Bound states of a network with five attractive vertices and four leads

The wires are AB, BE, GH, GI of length 1; BC, CE, FG of length 2; BD, DF of length 3. Half-infinite leads start at D (two of them), H and I. A continuous ψ has the energy ∫ψ′² + Σαψ(vertex)², with α = −2 at D and H; α = −1 at A, B and E; α = 0 at G; α = 1 at C, F and I. Count the levels λ = −κ² below the continuum, and bound them.

Bounds on λ and κ are rounded outwards (lower ones down, upper ones up), and for the supersolution κ coth κℓ is rounded down and κ/sinh κℓ up. Percentages and factors come from the printed bounds, and are rounded up.

For given vertex values, named after the vertices, the least energy is approached with ψ linear on the wires and nearly constant on the leads:

11B²/6 + 2C² − 4D²/3 + E²/2 + 11F²/6 + 5G²/2 − H² + 2I² − 2AB − BC − 2BD/3 − 2BE − CE − 2DF/3 − FG − 2GH − 2GI
= −(H + G)² + 2(I − G/2)² + 3(G − F/6)² + (7/4)(F − 4D/21)² − (88/63)(D + 21B/88)² + 2(C − B/4 − E/4)² + (3/8)(E − 3B)² − (419/264)(B + 264A/419)² + (264/419)A².

With three negative squares, there are exactly three negative levels.

Cutting every wire at its midpoint lowers all levels, and forcing ψ = 0 at a vertex's neighbours raises the lowest. Either way, each attractive vertex is left at the centre of a star, whose κ solves one equation.

vertex | cut star | pinned star
A | κ[tanh(κ/2)] = 1, κ ≤ 1.544 | unbound: Σ1/ℓ = 1 ≥ 1
B | κ[2 tanh(κ/2) + tanh(κ) + tanh(3κ/2)] = 1, κ ≤ 0.569 | unbound: Σ1/ℓ = 17/6 ≥ 1
D | κ[2 + 2 tanh(3κ/2)] = 2, κ ≤ 0.587 | κ[2 + 2 coth(3κ)] = 2, κ ≥ 0.47
E | κ[tanh(κ/2) + tanh(κ)] = 1, κ ≤ 0.888 | unbound: Σ1/ℓ = 3/2 ≥ 1
H | κ[1 + tanh(κ/2)] = 2, κ ≤ 1.279 | κ[1 + coth(κ)] = 2, κ ≥ 0.796

So −2.39 ≤ λ₁ ≤ −0.633.

For given vertex values, the least energy plus κ²∫ψ² is a quadratic form. Its matrix Q has the diagonal α + κ×(leads) + Σκ coth κℓ and the off-diagonals −κ/sinh κℓ. At κ = 0.95, (κ coth κℓ, κ/sinh κℓ) is (1.284, 0.865) for ℓ = 1; (0.993, 0.291) for ℓ = 2; (0.956, 0.111) for ℓ = 3. Rounded down and applied to (25, 8, 2, 1, 6, 2, 14, 52, 4), Q gives

A: 0.284×25 − 0.865×8 = 0.18
B: 3.517×8 − 0.865×(25 + 6) − 0.291×2 − 0.111×1 = 0.628
C: 2.986×2 − 0.291×(8 + 6) = 1.898
D: 1.812×1 − 0.111×(8 + 2) = 0.702
E: 1.277×6 − 0.865×8 − 0.291×2 = 0.16
F: 2.949×2 − 0.111×1 − 0.291×14 = 1.713
G: 3.561×14 − 0.291×2 − 0.865×(52 + 4) = 0.832
H: 0.234×52 − 0.865×14 = 0.058
I: 3.234×4 − 0.865×14 = 0.826

Such a positive vector with no negative row (a supersolution) makes Q positive semidefinite, so λ₁ ≥ −0.9025. In general Q has one negative pivot for each level below −κ². Take the pivots from A to I.

At κ = 0.946 they are 0.282, 0.852, 2.88, 1.78, 0.265, 2.94, 3.52, 0.016, 0.124, and at 0.945 the negative one is I's −0.27, so −0.8950 ≤ λ₁ ≤ −0.8930.
At κ = 0.931 they are 0.273, 0.701, 2.83, 1.72, 0.0047, 2.89, 3.49, −0.012, 7.01, and at 0.93 the negative ones are E's −0.017 and H's −0.013, so −0.8668 ≤ λ₂ ≤ −0.8649.
At κ = 0.477 they are 0.075, −10.1, 2.30, 0.029, 0.723, 0.131, 1.37, −1.12, 2.28, and at 0.476 the negative ones are B's −10, F's −0.16 and H's −0.69, so −0.22753 ≤ λ₃ ≤ −0.22657.

Against those upper bounds, κ² of the deepest cut stars overstates the binding energies by at most a factor of 2.7, 90% and a factor of 3.5, and the supersolution, with κ set just above the numerical ground state's, overstates the first by at most 1.1%.